Exactly solvable pieces for the spin-1/2 Heisenberg model on the pendant-spin dice lattice, J = (1, 1, 1)

Spins 1/2 sit on the infinite dice lattice with one extra site hanging from every site. Its 2D cell has six sites (A, B1, B2, C1, C2, D), and B1(1,0) is B1 shifted by (1,0) cells. Each cell's nine bonds form three symmetry classes:
class 1, J₁ = 1: A–B1, A–B1(1,0), A–B1(0,1), A–B2, A–B2(−1,0), A–B2(0,−1) (making a connected net)
class 2, J₂ = 1: B1–C2, B2–C1 (to the pendant sites, making dimers)
class 3, J₃ = 1: A–D (to the pendant sites, making dimers)
H = Σ J Sᵢ·Sⱼ counts each bond once, with ħ = 1. Bound the ground-state energy per site, e.

Decimal bounds are rounded outwards (lower ones down, upper ones up). Gaps and percentages come from the printed numbers.

Let cₖ be the mean of ⟨S·S⟩ over class k. The classes have 1, 1/3 and 1/6 bonds per site, so e = c₁ + (1/3)c₂ + (1/6)c₃. An operator inequality on a small piece, averaged over its symmetry copies, constrains c₁, c₂ and c₃ in any state. Minimizing e under such constraints gives a lower bound. A piece's sites are numbered as listed, and a sum of spins shares its letter with its quantum number.

Single bonds allow −3/4 ≤ c₁, c₂, c₃ ≤ 1/4, so e ≥ −9/8, with the optimum c = (−3/4, −3/4, −3/4).

Stars.
(a) On the three-arm star {A, B1, B2, D}, K = S₂+S₃+S₄ and T = S₁+K give S₁·K = (1/2)T(T+1) − (1/2)K(K+1) − 3/8, with minimum −5/4 at (K, T) = (3/2, 1) (next −3/4 at (1/2, 0), then 1/4 at (1/2, 1)). Its bonds 1–2, 1–3 (class 1) and 1–4 (class 3) give 2c₁ + c₃ ≥ −5/4, which the last optimum's −9/4 violates.
(b) The three-arm star {B1, A, C2, A(−1,0)} has the levels of (a). Its bonds 1–2, 1–4 (class 1) and 1–3 (class 2) give 2c₁ + c₂ ≥ −5/4, which the last optimum's −9/4 violates.
By (a) and (b), e = (1/6)(2c₁ + c₃) + (1/3)(2c₁ + c₂) ≥ −5/24 − 5/12 = −5/8, now at c = (−1/4, −3/4, −3/4).

Complete multipartite pieces.
(c) On the square {A, A(1,0), B2, B1(1,0)} (opposite corners first), K = S₁+S₂, L = S₃+S₄ and T = K+L give K·L = (1/2)T(T+1) − (1/2)L(L+1) − (1/2)K(K+1), with minimum −2 at (K, L, T) = (1, 1, 0) (next −1 at (1, 1, 1)). Its four bonds of class 1 give 4c₁ ≥ −2, which the last optimum's −1 satisfies.
They gain nothing, as c = (−1/4, −3/4, −3/4) still satisfies the one inequality kept for these pieces.

Trial states give upper bounds.
Put B1, B2 and D down and A, C1 and C2 up in every cell. Then 6 of 6, 2 of 2 and 1 of 1 bonds are antiparallel, so c = (−1/4, −1/4, −1/4) and e ≤ −3/8 = −0.375.
On each antiparallel bond, with i up and j down, now apply exp(−2iθ SˣᵢSʸⱼ), and write s = sin θ, u = cos θ. These gates commute, and a partner of spin S shortens a site's mean spin by u^(2S). Summing 2S over a site's partners gives m = 7 (A), 4 (B1, B2) and 1 (C1, C2, D). With g = uᵐ⁻¹, a gated bond's ⟨S·S⟩ is multiplied by gᵢgⱼ + s(gᵢ + gⱼ):
  c₁ = −(1/4)u⁹ − (1/4)su³ − (1/4)su⁶
  c₂ = −(1/4)u³ − (1/4)s − (1/4)su³
  c₃ = −(1/4)u⁶ − (1/4)s − (1/4)su⁶
At s = 0.23, c ≈ (−0.2976, −0.3409, −0.3187) and e ≤ −0.4643.
Or isolate the bonds {A, D}, {B1, C2} and {B2, C1}, repeated in every cell. Rotation-averaged ground states make all other bonds vanish. So e ≤ (−3 × 3/4)/6 = −3/8 = −0.375.

Each row keeps the pieces above it, except in the last column. Gaps run from the exact fractions above to the −0.4643 of the gated state, relative to its magnitude.
pieces added | inequalities kept for these pieces (the strongest for each left side) | e ≥ | gap | e ≥ from these and single bonds
single bonds | 6 | −1.1250 | 142% | −1.1250
stars | 8 | −0.6250 | 35% | −0.6250
complete multipartite pieces | 1 | −0.6250 | 35% | −0.8750
The last column also rests on:
  for complete multipartite pieces, e = (1/3)c₂ + (1/6)c₃ + (1/4)(4c₁) ≥ −1/4 − 1/8 − 1/2 = −7/8
Of the inequalities kept in all rows together, six aren't printed above, as no bound in the table needs them.

So −0.6250 ≤ e ≤ −0.4643. The gated state leaves slack 0.3361 in (a) and 0.3139 in (b). Multiplied by 1/6 and 1/3, that is 35% and 65% of the gap of 0.1607. With e ≤ −0.4643, the inequalities above force −0.500 ≤ c₁ ≤ −0.089; c₂ ≤ 0.233.